Testing whether energies add for a quartic potential in three dimensions

(a) A particle in three dimensions has H = −∇² + V with V = 2r⁴ − r²/4 + 2r (ħ²/2m = 1). E₀ is its lowest energy with angular momentum ℓ = 2. Writing ψ = r²Yf(r), with Y a spherical harmonic, makes f a radial function in 7 dimensions, with ∇²f = f″ + 6f′/r and weight r⁶. Let e₁ and e₂ be the corresponding energies with V replaced by V₁ = 2r and by V₂ = 2r⁴ − r²/4. Prove or refute the claim E₀ ≥ e₁ + e₂.
(b) As in (a), with V = 2r⁴ − 4r² + 2r, V₁ = r⁴ − 4r² and V₂ = r⁴ + 2r.
(c) As in (a), with V = 2r⁴ − 9r² + 2r, V₁ = r⁴ − 9r² and V₂ = r⁴ + 2r.

Bounds are rounded outwards (lower ones down, upper ones up). Percentages and bounds on e₁ + e₂ come from the rounded numbers as printed.

(a) Adding the two Hamiltonians counts the kinetic energy twice, so the claim is not automatic. For real W(r), integrating ‖f′ + Wf‖² by parts gives H = A†A + U, with A = d/dr + W and U = V + div W − W², where div W = W′ + 6W/r (it is enough to treat f that vanish near r = 0). As A†A ≥ 0, H ≥ inf U, and a number lies under U if the difference can be written with no negative term.

For V₁. With W = a, U = 2r − a² + 6a/r, and inf U is largest near a = 1.44. For W = 3/2,
  div W = 9/r and W² = 9/4
  U = 2r − 9/4 + 9/r
  r(U − 31/5) = 2r² − 169r/20 + 9 = 2(r − 169/80)² + 239/3200 ≥ 0
so e₁ ≥ 31/5 = 6.2.

For V₂. With W = ar, U = 2r⁴ − (a² + 1/4)r² + 7a, and inf U is largest near a = 2.37. For W = 5r/2,
  div W = 35/2 and W² = 25r²/4
  U = 2r⁴ − 13r²/2 + 35/2
  U − 61/5 = 2r⁴ − 13r²/2 + 53/10 = 2(r² − 13/8)² + 3/160 ≥ 0
so e₂ ≥ 61/5 = 12.2.

For V. The state f = e^(−a²r²/2) has ⟨rⁿ⁺²⟩/⟨rⁿ⟩ = (n + 7)/(2a²) and ⟨r⟩ = 16/(5√π·a), and kinetic energy 7a²/2. So ⟨H⟩ = 7a²/2 + 63/(2a⁴) − 7/(8a²) + 32/(5√π·a), which has a minimum near a = 1.64, and a = 5/3 gives E₀ ≤ 175/18 + 5103/1250 − 63/200 + 96/(25√π) < 15.66.

So E₀ ≤ 15.66 < 18.40 ≤ e₁ + e₂, and the claim is false. Numerically (uncertified) e₁ ≈ 6.744, e₂ ≈ 13.319 and E₀ ≈ 15.568, so the sum is off by 29% of the height above the bottom of the well.

(b) For V₁. With W = ar, U = r⁴ − (a² + 4)r² + 7a, and inf U is largest near a = 1.25. For W = r,
  div W = 7 and W² = r²
  U = r⁴ − 5r² + 7
  U − 3/4 = r⁴ − 5r² + 25/4 = (r² − 5/2)² ≥ 0
so e₁ ≥ 3/4 = 0.75.

For V₂. With W = ar, U = r⁴ − a²r² + 2r + 7a, and inf U is largest near a = 2.05. For W = 2r,
  div W = 14 and W² = 4r²
  U = r⁴ − 4r² + 2r + 14
  U − 101/8 = r⁴ − 4r² + 2r + 11/8 = (r − 5/4)²(r² + 5r/2 + 151/272) + (9/68)(r − 47/24)² ≥ 0
so e₂ ≥ 101/8 > 12.62.

For V. The state f = e^(−a²r²/2) has ⟨rⁿ⁺²⟩/⟨rⁿ⟩ = (n + 7)/(2a²) and ⟨r⟩ = 16/(5√π·a), and kinetic energy 7a²/2. So ⟨H⟩ = 7a²/2 + 63/(2a⁴) − 14/a² + 32/(5√π·a), which has a minimum near a = 1.49, and a = 3/2 gives E₀ ≤ 63/8 + 56/9 − 56/9 + 64/(15√π) = 63/8 + 64/(15√π) < 10.29.

So E₀ ≤ 10.29 < 13.37 ≤ e₁ + e₂, and the claim is false. Numerically (uncertified) e₁ ≈ 2.554, e₂ ≈ 13.339 and E₀ ≈ 10.090, so the sum is off by 57% of the height above the bottom of the well (10.2).

(c) For V₁. Take f = φ = r⁵ e^(−r²), so that f′/φ = 5/r − 2r. Averaging over the normalized φ², ⟨rⁿ⁺²⟩/⟨rⁿ⟩ = (n + 17)/4, so ⟨1/r²⟩ = 4/15, ⟨r²⟩ = 17/4 and ⟨r⁴⟩ = 323/16. Then
  kinetic = ⟨4r² − 20 + 25/r²⟩ = 17 − 20 + 20/3 = 11/3
  potential = ⟨r⁴ − 9r²⟩ = 323/16 − 153/4 = −289/16
and e₁ ≤ 11/3 − 289/16 = −691/48 < −14.39.

For V₂. The state f = e^(−a²r²/2) has ⟨rⁿ⁺²⟩/⟨rⁿ⟩ = (n + 7)/(2a²) and ⟨r⟩ = 16/(5√π·a), and kinetic energy 7a²/2. So ⟨H⟩ = 7a²/2 + 63/(4a⁴) + 32/(5√π·a), which has a minimum near a = 1.48, and a = 3/2 gives e₂ ≤ 63/8 + 28/9 + 64/(15√π) < 13.40.

For V. With W = ar², U = (2 − a²)r⁴ − 9r² + (8a + 2)r, and inf U is largest near a = 0.922. For W = r²,
  div W = 8r and W² = r⁴
  U = r⁴ − 9r² + 10r
  U + 3/4 = r⁴ − 9r² + 10r + 3/4 = r(r − 7/4)²(r + 7/2) + (3/16)(r − 2)² + r/32 ≥ 0
so E₀ ≥ −3/4 = −0.75.

So e₁ + e₂ ≤ −0.99 < −0.75 ≤ E₀, and the claim is true here. Numerically (uncertified) e₁ ≈ −14.559, e₂ ≈ 13.339 and E₀ ≈ 0.367, so the sum is off by 21% of the height above the bottom of the well (7.55).